An acceptor in a spherical valence band in an exchange field

The Luttinger parameters are γ₁ = 1 and γ₂ = γ₃ = 0.3. With spin-3/2 matrices J, in effective atomic units, H = 0.875p² − 0.3(p·J)² − 0.2J_z − 1/r. Enclose E, the lowest level with F_z = L_z + J_z = 3/2 and even parity, in the 3D continuum.

Bounds are rounded outwards (lower ones down, upper ones up). Gaps and percentages come from the printed numbers.

The bands' inverse masses are 0.4 and 1.6. At p = 0 the states J_z = 3/2, 1/2, −1/2, −3/2 have energies −0.3, −0.1, 0.1 and 0.3, so the lowest edge is E₀ = −0.3. The kinetic energy is ½p·Gp for a 12×12 matrix G, whose symmetric choice has eigenvalues −0.2 (×4), 1.3 (×6) and 2.5 (×2). The momenta commute, so 0.6iε_abc J_c can be added to G_ab for free, which makes them 0.4 (×10) and 4 (×2).

The kinetic energy is at least 0.2p², and the sector's lowest Coulomb level has n = 1, so E ≥ −1/(2·0.4·1²) − 0.3 ≥ −1.5500. From above, the trial function e^(−λr) with nℓ, m, spin = 1s, 0, 3/2 has ⟨H⟩ = 0.5λ² − λ − 0.3, and λ = 1 gives E ≤ −0.8.

To prove E ≥ ε, show that H − ε has no negative eigenvalue. For a share t of the kinetic energy, write H − ε = [t(p² + λ²)/2 − 1/r] + W. The bracket is diagonal in the Sturmians, which are Coulomb functions with the common exponent λ and ⟨1/r⟩ = 1. Its entries are tλn − 1, with n = radial nodes + ℓ + 1, so only the first few are negative. W is a sum of squares ‖Xψ‖². Projecting each Xψ on a few Sturmians can only lower it, and leaves a finite matrix (Bazley–Fox).

Take t = 0.39, λ = 2.05 and ε = −1.1195, so that W = ½p·(G − 0.39)p + diag(0.0000125, 0.2000125, 0.4000125, 0.6000125). Drop the last term, which is positive. Let c₁ to c₁₀ be ψ's coefficients on (nℓ, m, spin) = (1s, 0, 3/2), (2s, 0, 3/2), (3s, 0, 3/2), (3d, 2, −1/2), (3d, 1, 1/2), (3d, 0, 3/2), (4s, 0, 3/2), (4d, 2, −1/2), (4d, 1, 1/2), (4d, 0, 3/2). The bracket is nonnegative on all others, and on these it gives
  −0.2005c₁² + 0.599c₂² + 1.3985c₃² + 1.3985c₄² + 1.3985c₅² + 1.3985c₆² + 2.198c₇² + 2.198c₈² + 2.198c₉² + 2.198c₁₀².
Projected on n ≤ 3, the term in p·(G − t)p adds
  0.5627(c₁ + (√2/3)c₂ − (√3/3)c₃ + (40√3/61)c₄ − (40√3/61)c₅ + (20√6/61)c₆ − (1/3)c₇ + (20√2/61)c₈ − (20√2/61)c₉ + (20/61)c₁₀)²
  + 0.6253(c₂ − (√2/2)c₇ + (60/61)c₈ − (60/61)c₉ + (30√2/61)c₁₀)²
  + 0.02440(c₄ − (60/121)c₅ + (30√2/121)c₆ + (√6/6)c₈ − (10√6/121)c₉ + (10√3/121)c₁₀)²
  + 0.01840(c₅ − 0.2344c₆ + (√6/6)c₉ − 0.09569c₁₀)²
  + 0.01434(c₆ + (√6/6)c₁₀)²
  + 0.02033(c₈ − (60/121)c₉ + (30√2/121)c₁₀)²
  + 0.01533(c₉ − 0.2344c₁₀)²
  + 0.01195(c₁₀)².
The sum has the diagonal 0.362, 1.35, 1.59, 2.15, 2.15, 1.78, 2.57, 2.95, 2.95, 2.58. Eliminating c₁₀ down to c₁ gives the pivots 2.58, 2.84, 2.70, 2.41, 1.75, 1.96, 1.80, 1.48, 0.959, 0.023. With no negative pivots, E ≥ −1.1195.

Now every square is projected on n ≤ N + 1 and ℓ ≤ max ℓ + 1. The upper bound is Rayleigh–Ritz's on n ≤ N, with its own λ, and both are checked in interval arithmetic.
N | max ℓ | functions | λ | t | lower | upper | gap/binding | seconds, given λ
1 | 0 | 1 | 2 | 0.396 | −1.093 | −0.80 | 0.41 | 0.1
2 | 1 | 2 | 1.9 | 0.39 | −1.059 | −0.80 | 0.36 | 0.1
3 | 2 | 6 | 1.9 | 0.398 | −1.033 | −1.003 | 0.042 | 0.2
5 | 4 | 18 | 1.9 | 0.398 | −1.0246 | −1.0172 | 0.010 | 0.2
7 | 5 | 34 | 1.9 | 0.39 | −1.0224 | −1.01919 | 0.0045 | 0.2
10 | 6 | 74 | 1.9 | 0.39 | −1.02097 | −1.01977 | 0.0017 | 0.2
14 | 7 | 122 | 1.9 | 0.39 | −1.02041 | −1.019952 | 6.4e-4 | 0.3
20 | 8 | 242 | 1.9 | 0.39 | −1.02016 | −1.019987 | 2.4e-4 | 0.5
28 | 10 | 442 | 1.9 | 0.39 | −1.020058 | −1.019994 | 8.9e-5 | 1
36 | 12 | 698 | 1.9 | 0.39 | −1.020026 | −1.019994 | 4.4e-5 | 3
The binding energy obeys 0.719994 ≤ E₀ − E ≤ 0.720026, and relative gaps use its lower end. The earlier lower bounds fall short of the best upper one by 74% (heaviest mass) and 14% (the worked projection).

Keeping only the lowest angular momenta, at N = 20 and the same λ, with t searched afresh:
max ℓ | its weight in ψ at N = 36 (uncertified) | lower | upper
0 | 0.8697 | −1.059 | −0.79
2 | 0.1301 | −1.02020 | −1.01969
4 | 1.1e-4 | −1.02016 | −1.019987
6 | 7.6e-9 | −1.02016 | −1.019987

The best Ritz function's moments (uncertified), with the first trial's in brackets, are ⟨1/r⟩ ≈ 1.49 (1.00), ⟨r⟩ ≈ 1.06 (1.50), ⟨p²⟩ ≈ 2.91 (1.00), ⟨J_z⟩ ≈ 1.37 (1.50) and ⟨J_z²⟩ ≈ 2.07 (2.25).

Other levels, bounded the same way:
sector | level | lower | upper | level − E ≥ | ≤
F_z = 1/2, even | 1 | −0.84712 | −0.84697 | 0.17287 | 0.17306
F_z = 3/2, odd | 1 | −0.54043 | −0.54042 | 0.47956 | 0.47961
F_z = 1/2, odd | 1 | −0.47203 | −0.47202 | 0.54796 | 0.54801

Varying the coefficient of −J_z:
coefficient of −J_z | E₀ | binding at least | at most
0 | 0 | 0.75145 | 0.75153
0.1 | −0.15 | 0.73415 | 0.73423
0.2 | −0.3 | 0.71999 | 0.72003
0.4 | −0.6 | 0.69792 | 0.69800
0.8 | −1.2 | 0.66834 | 0.66842